Quantum Max Cut on a graph with 14 vertices and 24 edges

On 14 qubits, hᵢⱼ = (1 − SWAPᵢⱼ)/2 projects on a singlet. Bound the top eigenvalue λ of Σ hᵢⱼ over the 24 edges 1–2, 1–4, 2–3, 2–7, 2–8, 3–4, 4–5, 4–8, 5–6, 5–8, 6–7, 6–9, 6–13, 7–8, 8–9, 8–10, 8–12, 8–13, 9–10, 10–11, 10–14, 11–12, 12–13, 12–14.

Bounds are rounded outwards (lower ones down, upper ones up). Percentages come from the printed bounds, and the share of λ that the matching achieves is rounded down.

Any state's score bounds λ from below. A maximum cut, {1,3,5,7,8,9,11,13,14} | {2,4,6,10,12}, misses 5–8, 7–8, 8–9, 8–13, and scores 20/2 as a product state. Singlets on the matching 2–7, 4–5, 6–13, 8–9, 10–14, 11–12 leave 1/4 on the other edges, and score 6 + 18/4 = 10.5.

From above, a star of d edges has Σh ≤ (d+1)/2, so the positive parts of 2⟨h⟩ − 1 form a fractional matching. Its dual, yᵢ + yⱼ ≥ 1 with y = 1 on {2,4,6,8,10,12} (0 elsewhere), gives λ ≤ (24 + 6)/2 = 15.

Squares of Hermitian operators are nonnegative, and expand by h² = h and {hᵢⱼ, hᵢₖ} = (hᵢⱼ + hᵢₖ − hⱼₖ)/2. Images are under the 32 symmetries generated by (11 14), (9 13)(10 12), (2 4)(5 7), (1 3) and (1 11)(2 10)(3 14)(4 12)(5 13)(7 9).
  (8 − 4(h₁,₂ + h₂,₃) − 3h₂,₇ − 2h₂,₈)² = 64 − 30(h₁,₂ + h₂,₃) − 24h₂,₇ − 17h₂,₈ − 8h₁,₃ − 6(h₁,₇ + h₃,₇) − 4(h₁,₈ + h₃,₈) − 3h₇,₈, weight 9, 4 images
  (5 − 2(h₅,₆ + h₆,₇ + h₆,₉ + h₆,₁₃))² = 25 − 10(h₅,₆ + h₆,₇ + h₆,₉ + h₆,₁₃) − 2(h₅,₇ + h₅,₉ + h₅,₁₃ + h₇,₉ + h₇,₁₃ + h₉,₁₃), weight 27
  (9 − (h₂,₈ + h₄,₈ + h₈,₁₀ + h₈,₁₂) − 3(h₅,₈ + h₇,₈ + h₈,₉ + h₈,₁₃))² ≤ 81 − 9.5(h₂,₈ + h₄,₈ + h₈,₁₀ + h₈,₁₂) − 25.5(h₅,₈ + h₇,₈ + h₈,₉ + h₈,₁₃) − 1.5(h₂,₇ + h₄,₅ + h₉,₁₀ + h₁₂,₁₃) (non-edges dropped), weight 8
  (3 − 2(h₂,₇ + h₂,₈ + h₇,₈))² = 9 − 6(h₂,₇ + h₂,₈ + h₇,₈), weight 7, 4 images
The weighted sum is ≥ 0, with constant 4×9×64 + 27×25 + 8×81 + 4×7×9 = 3879. Dropping non-edges, each coefficient of −h should reach 270:
  8 edges like 1–2: 9×30 = 270
  2–7, 4–5, 9–10, 12–13: 9×24 + 8×1.5 + 7×6 = 270
  2–8, 4–8, 8–10, 8–12: 9×17 + 8×9.5 + 7×6 = 271
  5–6, 6–7, 6–9, 6–13: 27×10 = 270
  5–8, 7–8, 8–9, 8–13: 9×3 + 8×25.5 + 7×6 = 273
So λ ≤ 3879/270 < 14.3667.

Diagonalization certifies 13.3443 ≤ λ ≤ 13.3444. Measured from the lower end, the stars are 12% off and these squares 7.7%. At level k of a hierarchy, a semidefinite program finds the best sum of squares of degree-k polynomials in Paulis or swaps:
  Pauli level 1 (20 moments): λ ≤ 19.5001, 46% off
  swap level 1 (344 moments, 0.1 s): λ ≤ 13.5430, 1.5% off
  Pauli level 2 (344 moments, 0.3 s): λ ≤ 13.4388, 0.71% off

Uncertified ⟨h⟩ at swap level 1 (in brackets, the top eigenstate), for one edge of each symmetry class: 0.70 (0.72) on 1–2, 0.48 (0.39) on 2–7, 0.33 (0.29) on 2–8, 0.61 (0.61) on 5–6, 0.56 (0.59) on 5–8.

Total spin 7 scores 0. For each lower total spin S, the top eigenvalue, and its bound from swap level 1 with ⟨hS²⟩ = S(S+1)⟨h⟩ imposed:
  S = 6, irrep [13,1], dimension 14 − 1 = 13: x/2 ≈ 4.654, where x³ − 15x² + 59x − 56 = 0; bound 4.654
  S = 5, irrep [12,2], dimension 91 − 14 = 77: 7.175; bound 7.331
  S = 4, irrep [11,3], dimension 364 − 91 = 273: 9.378; bound 9.820
  S = 3, irrep [10,4], dimension 1001 − 364 = 637: 11.356; bound 11.728
  S = 2, irrep [9,5], dimension 2002 − 1001 = 1001: 12.621; bound 13.055
  S = 1, irrep [8,6], dimension 3003 − 2002 = 1001: 13.344; bound 13.538
  S = 0, irrep [7,7], dimension 3432 − 3003 = 429: 12.891; bound 13.287
Only S = 1 has a bound reaching λ.

By the printed squares alone, the matching achieves 10.5/14.3667 ≥ 73.0% of λ.